Band bottom of a square array of quantum dots with plane group p4mm

A particle in the infinite continuum has H = −∇²/(4π²) + V. The cell is spanned by perpendicular vectors of length 1. With centres in fractional coordinates, V = −0.3 in a disc of radius 0.37 centred at (1/2, 1/2); and V = 0 elsewhere. Bound its least energy E₀.

Bounds are rounded outwards (lower ones down, upper ones up), and each term in a sum's upper bound is rounded up. Percentage widths come from the printed numbers.

The discs fill f = π×0.37² ≈ 0.4301 of the cell. So ⟨V⟩ ≈ −0.12903, its variance is σ² ≈ 0.02206, and −0.3 ≤ E₀ ≤ −0.1290. Wave vectors are listed in the reciprocal basis, so exp(2πi G·r) is periodic for integers G = (h, j), and |G|² = h² + j². The ground state is periodic, and every wave but the constant has kinetic energy t = |G|² ≥ 1. Temple's bound is ⟨V⟩ − σ²/(1 − 0.3 − ⟨V⟩) ≥ −0.1557. Capping all those t at 1 lowers H to 1 + V minus the projector on the constant. So E is a lower bound if 1 + V − E is positive, with harmonic mean at least 1. At E = −0.1516 that mean is 1/(0.4301/0.8516 + 0.5699/1.1516) ≈ 1.00007.

The Fourier coefficients are V(G) = V f F S, where F = 2J₁(x)/x at x = 2π|G| × radius, and S is the mean of exp(−2πi G·r) over the centres. Let w sum |V(G)|² over a set of equivalent G, so that by Parseval the w total σ². Off the constant, H ≥ t − 0.3, so by the Schur complement any E below 0.7 with Σ w/(t − 0.3 − E) ≤ ⟨V⟩ − E is a lower bound. Try E = −0.1474, with F and w calculated from unrounded values:

G | count | t | x | F | S | w | w/(t − 0.1526) ≤
(1, 0) | 4 | 1 | 2.32 | 0.461 | −1 | 0.01412 | 0.01667
(1, 1) | 4 | 2 | 3.29 | 0.137 | 1 | 0.001255 | 0.00068
(2, 0) | 4 | 4 | 4.65 | −0.115 | 1 | 0.000886 | 0.00024
(2, 1) | 8 | 5 | 5.20 | −0.132 | −1 | 0.002321 | 0.00048
(2, 2) | 4 | 8 | 6.58 | −0.040 | 1 | 0.000108 | 0.00002
(3, 0) | 4 | 9 | 6.97 | −0.004 | −1 | 8.44×10⁻⁷ | 0.00001
(3, 1) | 8 | 10 | 7.35 | 0.026 | 1 | 9.22×10⁻⁵ | 0.00001
(3, 2) | 8 | 13 | 8.38 | 0.064 | −1 | 0.000553 | 0.00005

The remaining 0.002724, or 12% of σ², has t ≥ 16 and adds at most 0.00018. The total, 0.01834, is under ⟨V⟩ − E ≥ 0.01837, so E₀ ≥ −0.1474, which beats −0.1516.

In real space, cut out a disc of radius 0.5 around each dot, with a free (Neumann) wall, which can only lower the energy. These don't overlap, and H ≥ 0 between them. At E = −0.1743 the radial solution J₀(qr) has q ≈ 2.228, no node, and u′/u ≈ −1.006 at r = 0.37. The outer solution, with decay rate 2.6232 and no slope at the wall, has the lower value −1.007 there. Joined, they make a positive u with Hu ≥ Eu, so E₀ ≥ −0.1743, which is no better than −0.1474.

Now keep all waves below t = Λ, and write [g] for a function's matrix in them. Schur's bound subtracts ([V²] − [V]²)/(Λ − 0.3 − E) from [V]. Capping the kinetic energy at Λ replaces [V] by [1/(Λ + V − E)]⁻¹ − Λ + E, since a positive g is at least [1/g]⁻¹. Either way, E is a lower bound if t plus that matrix has no eigenvalue below E.

waves | Λ | Ritz (upper) | Schur | capped | width/(⟨V⟩ − E₀) | time
1 | 1 | −0.129 | −0.155 | −0.152 | 144% | 2 ms
9 | 4 | −0.1442 | −0.1459 | −0.1459 | 11% | 2 ms
21 | 8 | −0.14483 | −0.14528 | −0.14527 | 2.8% | 3 ms
69 | 25 | −0.144921 | −0.145019 | −0.145018 | 0.61% | 7 ms
193 | 64 | −0.144955 | −0.144977 | −0.144977 | 0.14% | 36 ms
593 | 193 | −0.1449614 | −0.1449654 | −0.1449654 | 0.025% | 0.5 s

So −0.1449654 ≤ E₀ ≤ −0.1449614. From 69 waves on, the width falls about as Λ^−1.6. The Ritz state has kinetic energy 0.016, and 54% of its weight in the discs, which fill 43%.

Second-order perturbation theory has Σw/t ≈ 0.01412 + 0.00063 + 0.00022 + 0.00046 + 0.00001 + 9×10⁻⁸ + 0.00001 + 0.00004, plus at most 0.00018. Its energy, in [−0.1448, −0.1445], is provably too high.

At other strengths:

V scaled by | ⟨V⟩ | capped, one wave | E₀ from 193 waves
−1 | 0.1290 | 0.1082 | [0.11417, 0.11420]
0.25 | −0.0323 | −0.0337 | [−0.03324, −0.03323]
1 | −0.1290 | −0.1516 | [−0.144977, −0.144955]
4 | −0.5161 | −0.8254 | [−0.75428, −0.75400]